Two qubits with XY exchange, and one mode with anisotropic coupling

With Pauli matrices X, Y, Z and an untruncated oscillator a, in units of a's quantum,
H = 0.25(Z₁ + Z₂) + X₁X₂ + Y₁Y₂ + a†a + [(X₁ + 0.5iY₁ + 0.5X₂ + 0.25iY₂)a† + h.c.].
Bound the ground energy E from below, by sums of squares and by constraints on the ground state's moments.

Bounds are rounded outwards (lower ones down, upper ones up). Gaps and percentages come from the printed numbers, unless stated otherwise.

H is real and commutes with Z₁Z₂(−1)^(a†a). A Ritz state with up to 8 quanta gives E ≤ −2.10616701, which is S ≈ 0.106 below the uncoupled level at −2.000. Dropping the square A†A with A = X₁ + 0.5iY₁ + 0.5X₂ + 0.25iY₂ + a leaves −1.5625 + 1.25Z₁ + 0.5Z₂ + 0.75Y₁Y₂, so E ≥ −3.4665, a gap of 13 S.

Any other squares A†A may be dropped too, if what remains acts on the qubits alone. Letting A combine a, a† and qubit operators of the same symmetry gives −2.2150, closing 92% of that gap. Further terms in A, the best pair first, with the runners-up in brackets:
Z₁a and Z₁a†: −2.1084, 99.8% closed (in their place, the pair with Z₁Z₂a would reach about −2.1721 and that with X₁X₂a −2.1861).

Pruned and rounded, such a certificate is H = R + Σ Qᵢⱼvᵢ†vⱼ, with Q positive semidefinite and given by its lower triangle:
v = (X₁, iY₁, X₂, iY₂, X₁Z₂, iZ₁Y₂, a, a†),
Q = [1.163; −0.176, 0.391; 0.573, −0.076, 0.285; −0.066, 0.186, −0.027, 0.092; 0.098, −0.153, 0.044, −0.073, 0.063; 0.314, −0.116, 0.153, −0.051, 0.052, 0.1; 0.696, 0.284, 0.355, 0.15, −0.09, 0.114, 0.839; 0.304, −0.216, 0.145, −0.1, 0.09, 0.114, 0, 0.161].
Expanding reproduces H's terms with oscillators, here up to adjoints:
X₁a: 0.696 + 0.304 = 1
iY₁a: −0.284 − 0.216 = −0.5
X₂a: 0.355 + 0.145 = 0.5
iY₂a: −0.15 − 0.1 = −0.25
a†a: 0.839 + 0.161 = 1
X₁Z₂a: −0.09 + 0.09 = 0
iZ₁Y₂a: −0.114 + 0.114 = 0
What remains is R = −2.255, so E ≥ −2.255. This short version closes 89% of the first gap.

Allowing every A that is linear in the oscillator is the same as minimizing ⟨H⟩ over moments of degree 2 with all ⟨A†A⟩ ≥ 0, and gives −2.106247. An eigenstate also has ⟨[H, O]⟩ = 0, which that optimum violates. Of the most violated cases, these four gain most, with shares from unrounded bounds:
[H, X₁Z₂a] = −Z₂ − 0.25X₁X₂ − 0.5iX₁Y₂ + 0.5Z₁Z₂ − 2iY₂a − X₁Z₂a + 0.5iY₁Z₂a + 0.5(X₁X₂a² − X₁X₂a†a) − i(X₁Y₂a² + X₁Y₂a†a) − Z₁Z₂a² + Z₁Z₂a†a has the mean 0.0053. Imposed alone, it closes 11% of what is left.
[H, iY₂a] = 0.25 − 0.5Z₂ − iX₁Y₂ + 0.5Y₁Y₂ + 0.5X₂a − iY₂a − 2X₁Z₂a − Z₂a² − Z₂a†a has the mean 0.0040. Imposed alone, it closes 8.4% of what is left.
[H, iY₁a] = 0.5 − Z₁ − 0.5iY₁X₂ + 0.25Y₁Y₂ + 0.5X₁a − iY₁a − 2Z₁X₂a − 2(Z₁a² + Z₁a†a) has the mean 0.0055. Imposed alone, it closes 6.0% of what is left.
[H, Z₁X₂a] = −0.5Z₁ − 0.5X₁X₂ − iY₁X₂ + 0.25Z₁Z₂ − 2iY₁a − Z₁X₂a + 0.5iZ₁Y₂a + X₁X₂a² − X₁X₂a†a − 2i(Y₁X₂a² + Y₁X₂a†a) − 0.5(Z₁Z₂a² − Z₁Z₂a†a) has the mean 0.0042. Imposed alone, it closes 5.3% of what is left.
A ground state has ⟨O†[H, O]⟩ ≥ 0 as well, since O cannot lower its energy. One case limits the fourth moment:
O = a²: ⟨2X₁a†²a + iY₁a†²a + X₂a†²a + 0.5iY₂a†²a + 2a†²a²⟩ ≤ 0.

In the table O runs over the products whose commutator fits the degree, and ⟨Oᵢ†[H, Oⱼ]⟩ is a positive matrix.
constraints | moments | lower bound | gap/S | time
degree 2: squares | 27 | −2.106247 | 7.5e-4 | 20 ms
and [H, O] | 27 | −2.106181 | 1.3e-4 | 20 ms
and O†[H, O] | 27 | −2.106181 | 1.3e-4 | 40 ms
degree 4: squares alone | 65 | −2.106247 | 7.5e-4 | 40 ms
and O†[H, O] for O = a² | 65 | −2.10616717 | 1.5e-6 | 40 ms
and [H, O] | 65 | −2.10616708 | 6.6e-7 | 40 ms
and O†[H, O] | 65 | −2.10616704* | 2.8e-7 | 0.2 s
*Proved, but the solver was too inaccurate to tell whether these constraints give more.
Squares of degree 4 alone gain nothing, as their quartic terms cannot cancel. The solver's residuals are bounded with the ground state's ‖aᵏψ‖ ≤ 2.25ᵏ, which follows from taking those powers for O. Maximizing ⟨H⟩ under the last row's constraints gives E ≤ −2.1061670 with no trial state.

With ⟨H⟩ held below the Ritz bound, the sixth row encloses these moments of the equal mixture of ground states:
moment | first row's optimum (uncertified) | proved
⟨Z₁⟩ | −0.089 | [−0.0877, −0.0876]
⟨Z₂⟩ | 0.140 | [0.1364, 0.1366]
⟨X₁X₂⟩ | −0.982 | [−0.9834, −0.9833]
⟨Y₁Y₂⟩ | −0.934 | [−0.9337, −0.9336]
⟨X₁a⟩ | −0.185 | [−0.1857, −0.1856]
⟨iY₁a⟩ | 0.078 | [0.0750, 0.0752]
⟨X₂a⟩ | 0.176 | [0.1781, 0.1783]
⟨iY₂a⟩ | −0.058 | [−0.0537, −0.0536]
⟨a²⟩ | 0.073 | [0.0723, 0.0725]